Pairing of 35 active spin-½ fermions in momentum shells of a periodic square: quasi-spin bounds

Above seven frozen levels, the model keeps three levels at ε = 0, 3, 6 (in model units), with room for 8, 8, 4 time-reversed pairs. Of the 35 spin-½ fermions, one in level 3 stays unpaired (seniority 1), and its fixed energy 6 is left out. With p_j pairs in level j, and S₊ = Σ S_j₊ creating a pair in any state,
H = 6 p₂ + 12 p₃ − G S₊S₋, G = 0.8.
Bound the lowest energy E in this sector.

Bounds are rounded outwards (lower ones down, upper ones up), and the terms that go into them to the safe side. Gaps come from the printed numbers, unless stated otherwise.

Blocking leaves Ω = 8, 8, 3 places for 17 pairs. The levels are quasi-spins 4, 4, 3/2, with S_j₊S_j₋ = p_j(Ω_j − p_j + 1). The Fermi sea p = (8, 8, 1) gives E ≤ 60 − 0.8·(8·1 + 8·1 + 1·3) = 44.8. The total quasi-spin is ≤ 19/2, so its Casimir gives S₊S₋ ≤ 17·3 = 51 and E ≥ 60 − 0.8·51 = 19.2. The state φ that attains 51 fills each level to 17/19, and has energy (17/19)·84 − 40.8 ≤ 34.36.

Cauchy–Schwarz. Here the hole ordering S₊S₋ = S₋S₊ + 15 does better. With weights w = 0.305, 0.428, 0.267 of sum 1, S₋S₊ ≤ Σ S_j₋S_j₊/w_j, so H ≥ Σ f_j(p_j) − 12 with convex f_j:
f₁ = −(0.8/0.305)(p + 1)(8 − p), increments −15.74, −10.49, −5.25, 0, 5.25, 10.49, 15.74, 20.98
f₂ = 6 p − (0.8/0.428)(p + 1)(8 − p), increments −5.21, −1.48, 2.26, 6.00, 9.74, 13.48, 17.21, 20.95
f₃ = 12 p − (0.8/0.267)(p + 1)(3 − p), increments 9.00, 15.00, 20.99
The 17 smallest increments end at 20.95 (next: 20.98) and give p = (7, 8, 2), so E ≥ −20.984 + 48 + 15.011 − 12 ≥ 30.02.

Hole pairs as bosons. The full levels have Σ 2ε_jΩ_j = 84, and S₊S₋ = S₋S₊ + 15. Since Ω_j − p_j ≥ S_j₋S_j₊/Ω_j, Cauchy–Schwarz shows that each of the 2 missing pairs takes away at most z, for any z > 12 with G Σ Ω_j/(z − 2ε_j) ≤ 1. At z = 20.974 that sum is 0.8·(8/20.974 + 8/14.974 + 3/8.974) < 1, so E ≥ 84 − 12 − 2·20.974 ≥ 30.05.

Two-level pieces. Write H as a sum of two pieces, each with one step of the spectrum and a share of G, so that E is at least the sum of their minima. With q pairs above level k, a piece is tridiagonal in q, for two quasi-spins that Perron–Frobenius makes maximal.
k | piece | quasi-spins | q | lowest ≥
1 | 6 q − 0.328 S₊S₋ | 4, 11/2 | 9 to 11 | 40.248
2 | 6 q − 0.472 S₊S₋ | 8, 3/2 | 1 to 3 | −9.465
Piece 1 has diagonal (42.52, 48.848, 56.488) and off-diagonal −0.328·(√160, √154). Shifted by −40.248, its pivots are 2.27, 1.02, 0.055 > 0.
Piece 2 has diagonal (−2.968, −4.048, −3.24) and off-diagonal −0.472·(8, √90). Shifted by 9.465, its pivots are 6.50, 3.22, 0.0028 > 0.
Summing both, E ≥ 30.78.

Barta. No off-diagonal element of H is positive, so E is at least the least local energy Hψ/ψ of any ψ > 0. With the amplitude Π x_j^p_j on each placement of the 17 pairs, Hψ/ψ = Σ 2ε_j p_j − G[17 + (Σ p_j/x_j)(Σ (Ω_j − p_j) x_j)]. For x = 1, 0.714, 0.428, the five lowest of the 6 fillings p and the highest are
(8, 8, 1): 60 − 0.8·(17 + 21.541·0.856) ≥ 31.648
(8, 6, 3): 72 − 0.8·(17 + 23.4128·1.428) ≥ 31.653
(6, 8, 3): 84 − 0.8·(17 + 24.2139·2) ≥ 31.657
(7, 7, 3): 78 − 0.8·(17 + 23.8133·1.714) ≥ 31.747
(8, 7, 2): 66 − 0.8·(17 + 22.4769·1.142) ≥ 31.865
(7, 8, 2): 72 − 0.8·(17 + 22.8774·1.428) ≥ 32.264
So E ≥ 31.648.

The projected BCS state (S₁₊ + 0.71 S₂₊ + 0.43 S₃₊)¹⁷|blocked⟩/17! has a squared norm of about 0.0195, the t¹⁷ coefficient of (1 + t)⁸ (1 + 0.5041 t)⁸ (1 + 0.1849 t)³. It has ⟨p⟩ ≈ 7.58, 7.18, 2.24 and, from unrounded values, Σ 2ε_j⟨p_j⟩ ≤ 69.97324 and ⟨S₊S₋⟩ ≥ 47.65346, so E ≤ 69.97324 − 0.8·47.65346 ≤ 31.8505. Barta's least and greatest local energies Hψ/ψ for a converged ψ > 0 (6 components, 10 ms) give 31.8489 ≤ E ≤ 31.8490, with ⟨p⟩ ≈ 7.58, 7.18, 2.24. That upper bound is a gain of 12.951 on the sea, of which this projected state misses 0.012%.

The column G = 0.8 gives the gap from each lower bound above to 31.8490, as a share of that gain. The other two use their own gains, and retuned, unrounded bounds.
method | G = 0.2 | G = 0.8 | G = 3.2 | time
Casimir | 1205% | 98% | 17% | <1 ms
Cauchy–Schwarz | 1.2% | 14% | 7.3% | 30 ms
bosons | 116% | 14% | 7.3% | 40 ms
two-level pieces | 58% | 8.3% | 0.31% | 7 ms
Barta | 34% | 1.6% | 0.042% | 10 ms